Two strictly correlated electrons in a nanocrystal of 8 cubes

In continuous space, the density ρ is constant on unit cubes, listed with their lowest corners: A (0,1,0) 0.1, B (2,1,0) 0.1, C (2,2,0) 0.1, D (0,0,1) 0.2, E (0,1,1) 0.6, F (1,1,1) 0.2, G (2,1,1) 0.2, H (2,0,2) 0.5. Pairs at distance d repel with w = 1/d. V is the least mean repulsion of any plan, a joint distribution of the 2 positions with density ρ.

Bounds on V are rounded outwards (lower ones down, upper ones up). Gaps come from the printed numbers.

With ∫rρ = (3, 2.4, 3.2) and ∫r²ρ = 16.20, the mean d² of a pair is at most 2(16.20 − 25/2) = 7.40, which would need a fixed centre of mass. As w is falling and convex in d², V ≥ 0.367.

A plan on cell centres becomes a continuous one, with the same distances, when all particles slide together across their cells. This one gives V ≤ 0.463:
probability | cells | d² | repulsion, rounded
0.1 | AH | 9 | 0.333
0.1 | BE | 5 | 0.447
0.1 | CD | 9 | 0.333
0.1 | DF | 2 | 0.707
0.2 | EG | 4 | 0.500
0.3 | EH | 6 | 0.408
0.1 | FH | 3 | 0.577

For a lower bound, take any plan and round each coordinate up or down at random, independently and without bias, to a mesh of spacing h. That adds a variance of h²/6 on average, so if w″ ≤ κ the repulsion rises by at most κh²/6 for each pair and axis, or κh²/2 in all. Lowering 1/d to (3c² − d²)/(2c³) for d < c makes κ = 2/c³. Whatever the plan, each cell's weight goes equally to its corners, giving node occupations m. So for any potential u on the nodes, the rounded plan costs at least the mesh bound, Σmu + min(repulsion − Σu), minimized over all their configurations. For h = 1 and c = 2.6, with an optimal u rounded:
y = 1, z = 0, x = 0, 1, 2, 3: m = 0.0125, 0.0125, 0.0125, 0.0125; u = 0.08, 0.128, 0.145, 0.065
y = 2, z = 0, x = 0, 1, 2, 3: m = 0.0125, 0.0125, 0.025, 0.025; u = 0.059, 0.113, 0.118, 0.045
y = 3, z = 0, x = 2, 3: m = 0.0125, 0.0125; u = 0.045, 0
y = 0, z = 1, x = 0, 1: m = 0.025, 0.025; u = 0.1, 0.173
y = 1, z = 1, x = 0, 1, 2, 3: m = 0.1125, 0.1375, 0.0625, 0.0375; u = 0.161, 0.246, 0.226, 0.113
y = 2, z = 1, x = 0, 1, 2, 3: m = 0.0875, 0.1125, 0.075, 0.05; u = 0.132, 0.201, 0.203, 0.098
y = 3, z = 1, x = 2, 3: m = 0.0125, 0.0125; u = 0.098, 0.045
y = 0, z = 2, x = 0, 1, 2, 3: m = 0.025, 0.025, 0.0625, 0.0625; u = 0.103, 0.175, 0.173, 0.092
y = 1, z = 2, x = 0, 1, 2, 3: m = 0.1, 0.125, 0.1125, 0.0875; u = 0.175, 0.261, 0.246, 0.128
y = 2, z = 2, x = 0, 1, 2, 3: m = 0.075, 0.1, 0.05, 0.025; u = 0.152, 0.234, 0.205, 0.113
y = 0, z = 3, x = 2, 3: m = 0.0625, 0.0625; u = 0.104, 0.059
y = 1, z = 3, x = 2, 3: m = 0.0625, 0.0625; u = 0.161, 0.08
Rounded down, Σmu is 0.3308 and the minimum is 0.0272, with particles at (1, 1, 0) and (2, 1, 3).

Finer meshes, with upper bounds from sliding plans across cells of side h (the best of which stands for V in gap/V), give
h | nodes | c | mesh bound | κh²/2, rounded up | V ≥ | V ≤ | gap/V | time
1 | 38 | 2.6 | 0.358 | 0.057 | 0.301 | 0.463 | 40% | 0.02 s
1/2 | 159 | 2.5 | 0.383 | 0.016 | 0.367 | 0.412 | 11% | 0.05 s
1/3 | 412 | 2.4 | 0.3899 | 0.0081 | 0.3818 | 0.4048 | 5.7% | 0.2 s
1/4 | 845 | 2.3 | 0.3935 | 0.0052 | 0.3883 | 0.4023 | 3.5% | 1 s

Averages over the finest plan (uncertified):
one electron in | its partner's position | distance
A, around (0.5, 1.5, 0.5) | (2.1, 0.9, 2.4) | 2.6
B, around (2.5, 1.5, 0.5) | (0.6, 1.4, 1.9) | 2.5
C, around (2.5, 2.5, 0.5) | (0.9, 0.9, 1.7) | 2.6
D, around (0.5, 0.5, 1.5) | (2.2, 1.9, 1.3) | 2.4
E, around (0.5, 1.5, 1.5) | (2.5, 0.9, 1.8) | 2.5
F, around (1.5, 1.5, 1.5) | (1.4, 0.8, 1.6) | 2.3
G, around (2.5, 1.5, 1.5) | (0.3, 1.1, 1.5) | 2.4
H, around (2.5, 0.5, 2.5) | (0.7, 1.6, 1.2) | 2.6